The Hartree–Fock weight in NHCHCHCHCHCHCHO, from energy moments

C₆H₇NO is the planar all-trans zigzag NH–CH–CH–CH–CH–CH–CH–O, numbered 1 to 8 in that order. Its chain bonds lie in the yz plane at ±30° to +y, with the even atoms towards +z, and all its angles are 120°, with the zigzag continued by the H on N1. It has N1–C2 = 1.28, C2–C3 = 1.46, C3–C4 = 1.36, C4–C5 = 1.45, C5–C6 = 1.36, C6–C7 = 1.47, C7–O8 = 1.22, N–H = 1.01 and C–H = 1.09 Å. Ĥ is the Coulomb Hamiltonian of 8 π electrons (50 more are frozen) in 8 orbitals: π₁² π₂² π₃² π₄² of Hartree–Fock (RHF) in cc-pVDZ, and the 4 virtual π combinations closest to the STO-3G space. Its rounded integrals define a finite-basis problem, not the continuum one. Energies are in mEh, with totals counted from E(RHF) = −360.562 Eh. The Fock levels are π₁ −537 (43% on O8), π₂ −497 (28% on C2), π₃ −435 (25% on C5), π₄ −329, π₅ 116 (19% on C3), π₆ 229 (22% on C7), π₇ 332 (22% each on C2 and C7) and π₈ 395 (21% each on C4 and C5). Percentages are uncertified weights of orbitals on atoms and, below, of vectors in excitations i → a of the RHF determinant (only the largest are listed).

ψ is the lowest of 1764 ¹A′ states (in Cs), with energy E₀. Bound w = |⟨Φ|ψ⟩|², for the RHF determinant Φ, from its Lanczos coefficients a_k (diagonal) and b_k, which encode its energy moments, and a sharp floor under the second level. Bounds are rounded outwards. Widths are taken from the printed bounds; other table entries, intermediate steps and diagnostics use unrounded values.

As exceptions, (V/D)², the share of the variance and the share of the slack come from the printed numbers.

The second ¹A′ level (24% π₄² → π₅²), rounded down, is β = 172. A verified Cholesky factorization of Ĥ − β plus a rank-one term proves that only ψ lies below it (this step needs the whole matrix, and is not timed below). So w is Φ's whole weight below 172. These are the heaviest excitations in ψ, each with the norm V and mean energy D of its part of ĤΦ, and the first-order weight (V/D)² (all uncertified):
excitation | coupling V | energy D | (V/D)² | weight in ψ
π₄² → π₅² | 57 | 505 | 0.013 | 0.017
π₃ π₄ → π₅ π₆ | 68 | 853 | 0.0064 | 0.013
π₂ π₄ → π₅ π₈ | 54 | 1054 | 0.0026 | 0.0062
π₂ π₄ → π₅ π₇ | 45 | 994 | 0.0020 | 0.0044
π₃² → π₅² | 49 | 744 | 0.0043 | 0.0042

Their V² make up 18% of the variance, b₁² = 287.04². With a₁ = 0, Cantelli's inequality gives w ≥ 172²/(172² + 287.04²) ≈ 0.264. Next, a₂ = 794.19, so the Ritz values are 397.095 ∓ √(397.095² + 287.04²) = −92.88 and 887.07. As E₀ is below the first, averaging (Ĥ − 887.07)² in Φ gives w ≤ (287.04² + 887.07²)/979.95² ≈ 0.906 (Gauss). For the other side, the pivots of the Lanczos matrix minus β start from d₁ = −172, with d₂ = 794.19 − 172 + 287.04²/172 = 1101.2. Closing the chain with a* = β + b₂²/d₂ = 172 + 415.43²/1101.2 = 328.7 makes β an eigenvalue, with the levels −143.8, 172 and 1094.7 (Gauss–Radau) and the lowest eigenvector (1, −0.5011, 0.4405). No spectrum with these moments has less weight below β (Chebyshev–Markov–Stieltjes), so w ≥ 1/(1 + 0.5011² + 0.4405²) ≈ 0.691.

Repeating this for 9 steps (24 ms to find a_k and b_k), the lowest levels also enclose E₀ (Lehmann, Ritz). The last column uses the uncertified w = 0.8568:
k | a_k | b_k | d_k | a* | E₀ ≥ | E₀ ≤ | w ≥ | w ≤ | width/(1 − w)
1 | 0 | 287 | −172 | −307 | −479.1 | 0 | 0.264 | 1 | 5.1
2 | 794 | 415 | 1101 | 329 | −143.9 | −92.8 | 0.691 | 0.906 | 1.5
3 | 1381 | 597 | 1052 | 511 | −114.2 | −105.1 | 0.820 | 0.874 | 0.38
4 | 1563 | 843 | 1052 | 848 | −110.1 | −107.5 | 0.845 | 0.865 | 0.14
5 | 1804 | 832 | 956 | 896 | −109.13 | −108.33 | 0.8525 | 0.8597 | 0.050
6 | 2129 | 946 | 1233 | 898 | −108.82 | −108.57 | 0.8554 | 0.8580 | 0.018
7 | 1921 | 898 | 1023 | 960 | −108.727 | −108.649 | 0.85633 | 0.85726 | 0.0065
8 | 2046 | 1029 | 1085 | 1147 | −108.703 | −108.674 | 0.85662 | 0.85700 | 0.0027
9 | 2249 | 1097 | 1101 | 1264 | −108.696 | −108.684 | 0.85672 | 0.85688 | 0.0011

At k = 3, 68% of the slack is in the lower bound, whose spectrum puts 0.085 at 172. The true second level has 0.0032, and the heaviest excited levels have 0.011 at 307 (46% π₄ → π₆), 0.014 at 651 (9.2% π₃ π₄ → π₅ π₆) and 0.0089 at 653 (8.2% π₃ π₄ → π₅ π₆), uncertified. Lowering β to 32 or −53 would leave w ≥ 0.718 or 0.369. Knowing E₀ = −108.69 would give Eckart's w ≥ 172/280.69 ≈ 0.612, and Gordon's w ≤ 1/(1 + (108.69/287.04)²) ≈ 0.875, and then [0.828, 0.862] at k = 2, [0.8517, 0.8583] at k = 3 and [0.8552, 0.8573] at k = 4.

Varying C3–C4, with new orbitals each time:
C3–C4 | b₁ | a₂ | b₂ | β | w ≥ (Cantelli) | w at k = 2 | w later | heaviest excitation
1.20 Å | 287 | 828 | 414 | 220 | 0.369 | [0.749, 0.911] | [0.8681, 0.8728] at k = 5 | 1.2% π₄² → π₅²
1.36 Å | 287 | 794 | 415 | 172 | 0.264 | [0.691, 0.906] | [0.8554, 0.8580] at k = 6 | 1.7% π₄² → π₅²
1.50 Å | 287 | 770 | 424 | 133 | 0.176 | [0.624, 0.901] | [0.8373, 0.8415] at k = 6 | 2.8% π₄² → π₅²
1.60 Å | 287 | 756 | 432 | 109 | 0.125 | [0.570, 0.899] | [0.8231, 0.8255] at k = 7 | 3.9% π₄² → π₅²

So w falls at each step from 1.20 Å to 1.60 Å.